Temple and Lehmann bounds for a Song–Lin-type potential for strangeonium in the s wave

In the continuum in three dimensions, H = −2∇² + V(r), in GeV and GeV⁻¹, for two quarks of mass 0.5, with V(r) = −0.9/√r + 0.5√r. Bound the lowest level E with ℓ = 0, using N-term polynomials in r times r e^(−0.4r) or in r² times r e^(−0.06r²) as reduced radial functions. Errors are relative to the kinetic energy.

Bounds are rounded outwards (lower ones down, upper ones up), and Temple's parameter ρ is rounded down. Errors and the gap come from the printed numbers.

Temple's bound, E ≥ ⟨H⟩ − σ²/(ρ − ⟨H⟩) with σ² = ⟨H²⟩ − ⟨H⟩², follows from (H − E)(H − ρ) ≥ 0. It needs a ρ above ⟨H⟩ and no higher than the rest of this sector's spectrum. Interval arithmetic shows V ≥ 1.4663 − 0.00958902/sinh²(0.17r) − 1.58473728 sech²(0.17r). That Pöschl–Teller potential, a constant plus 2[α²s(s − 1)/sinh²(αr) − α²b(b + 1) sech²(αr)] with α = 0.17, s = 0.79 and b = 4.76, adds 2[−α²(b − s − 2n)²] to that constant for n nodes. It therefore has its second level at 1.4663 + 2[−(0.17·1.97)²] ≈ 1.2420, so take ρ = 1.24. For reference, node counting gives 0.68473652 < E < 0.68473653, with a kinetic energy near 0.357. The tables give the N-term Ritz upper bound, that state's variance and Temple bound, and Lehmann's lower bound. Brackets give errors from the middle of the node count's interval.

For u = r e^(−0.4r), Hu/u = 1.6/r − 0.9/√r − 0.32 + 0.5√r. ⟨1/r⟩ = 2/5 = 0.4, ⟨1/√r⟩ = 3√5 √π/20 ≈ 0.594499 and ⟨√r⟩ = 15√5 √π/32 ≈ 1.85781, so ⟨H⟩ ≈ 0.713856. The square is 2.56/r² − 2.88/r^(3/2) − 0.214/r + 2.176/√r − 0.7976 − 0.32√r + 0.25r, so ⟨H²⟩ ≈ 0.81920 − 0.91315 − 0.08560 + 1.29363 − 0.79760 − 0.59450 + 0.93750 ≈ 0.6595 and σ² ≈ 0.1499. Temple subtracts 0.1499/0.5261 ≈ 0.2849.
With u normalized and ru added, the matrices of 1, H and H² are S ≈ [[1, 3.75], [3.75, 18.75]], H ≈ [[0.713856, 2.79193], [2.79193, 17.5446]] and G ≈ [[0.65948, 1.79461], [1.79461, 19.5883]]. From the unrounded entries, Ritz's equation is λ² − 2.13119λ + 1.00895 ≈ 0. Lehmann's bound, the best Temple bound in the span, is the root below ρ of det(G − ρH − λ(H − ρS)), here λ² − 8.36327λ + 5.08466 ≈ 0.
N | Ritz | its σ² | its Temple bound | Lehmann
1 | 0.714 (8.2%) | 0.150 | 0.428 (72%) | 0.428 (72%)
2 | 0.710 (7.1%) | 0.217 | 0.300 (108%) | 0.660 (6.9%)
3 | 0.6937 (2.5%) | 0.0571 | 0.589 (27%) | 0.6784 (1.8%)
4 | 0.68571 (0.27%) | 0.00386 | 0.6787 (1.7%) | 0.6832 (0.43%)
6 | 0.684788 (0.014%) | 0.000502 | 0.68388 (0.24%) | 0.68446 (0.077%)
8 | 0.6847395 (0.00083%) | 0.0001717 | 0.68443 (0.086%) | 0.68455 (0.052%)
At N = 8 (0.1 s), the Ritz state's innermost 1% of probability carries 95% of σ², and its outermost 1% carries 2%. The node count's ρ = 1.299 would take Lehmann's bound to 0.684637 (0.028%).

For u = r e^(−0.06r²), Hu/u = −0.9/√r + 0.72 + 0.5√r − 0.0288r². ⟨1/√r⟩ ≈ 0.6019653, ⟨√r⟩ ≈ 1.761996 and ⟨r²⟩ = 25/2 = 12.5, so ⟨H⟩ ≈ 0.699229. The square is 0.81/r − 1.296/√r − 0.3816 + 0.72√r + 0.25r + 0.05184r^(3/2) − 0.041472r² − 0.0288r^(5/2) + 0.00082944r⁴, so ⟨H²⟩ ≈ 0.316614 − 0.780147 − 0.381600 + 1.268637 + 0.814338 + 0.325061 − 0.518400 − 0.740038 + 0.216000 ≈ 0.520465 and σ² ≈ 0.031544. Temple subtracts 0.031544/0.54077 ≈ 0.05833.
Adding r²u gives S ≈ [[1, 12.5], [12.5, 260.417]], H ≈ [[0.699229, 8.70446], [8.70446, 257.366]] and G ≈ [[0.520465, 6.41639], [6.41639, 301.096]]. From the unrounded entries, Ritz's equation is λ² − 2.12972λ + 1.00023 ≈ 0. Lehmann's is λ² − 2.51748λ + 1.20274 ≈ 0.
N | Ritz | its σ² | its Temple bound | Lehmann
1 | 0.6993 (4.1%) | 0.03154 | 0.640 (13%) | 0.640 (13%)
2 | 0.69922 (4.1%) | 0.03152 | 0.640 (13%) | 0.640 (13%)
3 | 0.6878 (0.86%) | 0.0153 | 0.660 (6.9%) | 0.664 (5.8%)
4 | 0.6873 (0.72%) | 0.0136 | 0.662 (6.4%) | 0.665 (5.5%)
6 | 0.68567 (0.26%) | 0.00846 | 0.670 (4.1%) | 0.672 (3.6%)
8 | 0.68522 (0.14%) | 0.00608 | 0.674 (3.0%) | 0.6754 (2.6%)
At N = 8 (0.1 s), the Ritz state's innermost 1% of probability carries 63% of σ², and its outermost 1% carries 3%.

With ρ = 1.24, the tables give at best 0.68455 ≤ E ≤ 0.6847395, a gap of 0.053%.